How a potential on C3 polarizes the rest of phospholide

Phospholide, C₄H₄P⁻, is the planar ring P–CH–CH–CH–CH, numbered 1 to 5 in that order. The ring atoms lie on a circle in the yz plane, with z pointing from its centre to P1 and numbers increasing from +z towards +y, and outside bonds are radial. Its bonds, and their symmetric copies, are P1–C2 = 1.77, C2–C3 = 1.41, C3–C4 = 1.41 and C–H = 1.09 Å. Ĥ is the Coulomb Hamiltonian of 6 π electrons (38 more are frozen) in 5 orbitals: π₁² π₂² π₃² of Hartree–Fock (RHF) in cc-pVDZ, and the 2 virtual π combinations closest to the STO-3G space. Its rounded integrals define a finite-basis problem, not the continuum one. Energies are in Eh, with totals counted from E(RHF) = −494.510 Eh. The Fock levels are π₁ −0.271 (26% each on C3 and C4), π₂ −0.097 (37% each on C2 and C5), π₃ −0.058 (55% on P1), π₄ 0.465 (32% on P1) and π₅ 0.565 (37% each on C3 and C4). Percentages are uncertified weights of orbitals on atoms and, below, of vectors in excitations i → a of the RHF determinant (only the largest are listed).

ψ is the lowest of 28 ¹A₁ states (in C₂v), with energy E₀. Let O_b be the number of π electrons on atom b, in Löwdin-orthogonalized projections of the valence STO-3G functions. Adding −εO_a to Ĥ, where a is C3, changes ⟨O_b⟩ by εR_b to first order. Bound R_b, first when b is P1. Bounds are rounded outwards. Widths are taken from the printed bounds; other table entries, intermediate steps and diagnostics use unrounded values.

As an exception, the self-response's ratio to the uncoupled one comes from the printed numbers. Its range is rounded outwards.

R_b = 2⟨f|K⁻¹|g⟩, where K = Ĥ − E₀, and f and g are the parts of O_aψ and O_bψ orthogonal to ψ. An untimed diagonalization, then verified, supplies ψ and the gap in K ⪰ Δ for each symmetry in which f has a part:
symmetry | states | lowest state | Δ | f consists of | ‖f‖ | ‖g‖ | ⟨f, g⟩
¹A₁ | 27 | 72% π₃ → π₄ | 0.293 | 63% π₂ → π₅ and 20% π₁ → π₄ | 0.3301 | 0.6025 | −0.0229
¹B₂ | 22 | 50% π₂ → π₄ | 0.333 | 53% π₁ → π₅ and 39% π₃ → π₅ | 0.5252 | 0 | 0

For any x and y, with residuals r = f − Kx and s = g − Ky, J = ⟨f, y⟩ + ⟨x, s⟩ is off by ⟨r|K⁻¹|s⟩. As ‖2K⁻¹ − 1/Δ‖ ≤ 1/Δ, R_b lies in 2J + (⟨r, s⟩ ± ‖r‖‖s‖)/Δ, summed over symmetries (Barnsley–Robinson). With x = y = 0 this is (−0.02287 ± 0.3301×0.6025)/0.293 ≈ [−0.76, 0.61]. Taking x = f/ω, with f's mean excitation energy ω = 0.476 and 0.511, and y likewise, gives −0.1910 + (−0.001182 ± 0.05469×0.1649)/0.293 ≈ [−0.226, −0.164]. Later rows make J stationary in larger spaces: the span of O_cψ over all atoms c, or excitations of the determinant. Widths are relative to the uncertified R_b = −0.198.
x and y | dimension | ms | 2J | centre shift | ± | R_b | relative width | R_a
x = y = 0 | 0 | 1 | 0 | −0.078 | 0.679 | [−0.76, 0.61] | 692% | [0.00, 2.41]
x ∝ f, y ∝ g | 2 | 2 | −0.191 | −0.004 | 0.0308 | [−0.226, −0.164] | 31% | [1.53, 1.65]
span of all O_cψ | 4 | 2 | −0.1908 | −0.0096 | 0.0262 | [−0.227, −0.174] | 27% | [1.542, 1.641]
singles | 6 | 2 | −0.112 | −0.107 | 0.258 | [−0.48, 0.05] | 268% | [1.42, 1.99]
up to doubles | 27 | 2 | −0.171 | −0.043 | 0.128 | [−0.35, −0.08] | 136% | [1.53, 1.83]
up to triples | 43 | 2 | −0.1943 | −0.0104 | 0.0131 | [−0.218, −0.191] | 14% | [1.606, 1.624]

Pooling the symmetries, with one gap and total norms, would make the doubles' interval 1.6 times as wide. The 4 vectors made from the correlated ψ give an interval 5.1 times narrower than the 27 excitations of the determinant.

For all atoms, beside the uncertified sum over uncoupled RHF orbitals:
b | bonds from C3 | ⟨f, g⟩ | uncoupled | x ∝ f, y ∝ g | span of all O_cψ | up to triples | first of all the trial spaces to fix the sign
C3 | 0 | 0.3848 | 1.403 | [1.53, 1.65] | [1.542, 1.641] | [1.606, 1.624] | x ∝ f, y ∝ g
C2 | 1 | −0.1914 | −0.665 | [−0.82, −0.71] | [−0.806, −0.717] | [−0.783, −0.765] | x ∝ f, y ∝ g
C4 | 1 | −0.1669 | −0.486 | [−0.71, −0.60] | [−0.700, −0.601] | [−0.679, −0.661] | x ∝ f, y ∝ g
P1 | 2 | −0.0229 | −0.200 | [−0.226, −0.164] | [−0.227, −0.174] | [−0.218, −0.191] | x ∝ f, y ∝ g
C5 | 2 | −0.0037 | −0.051 | [−0.04, 0.07] | [−0.024, 0.065] | [0.025, 0.043] | up to triples

Alternation of the sign with the number of bonds provably fails at P1. The uncoupled estimate has the wrong sign at C5. By the best bounds on R_a, the self-response is 1.14 to 1.16 times the uncoupled one.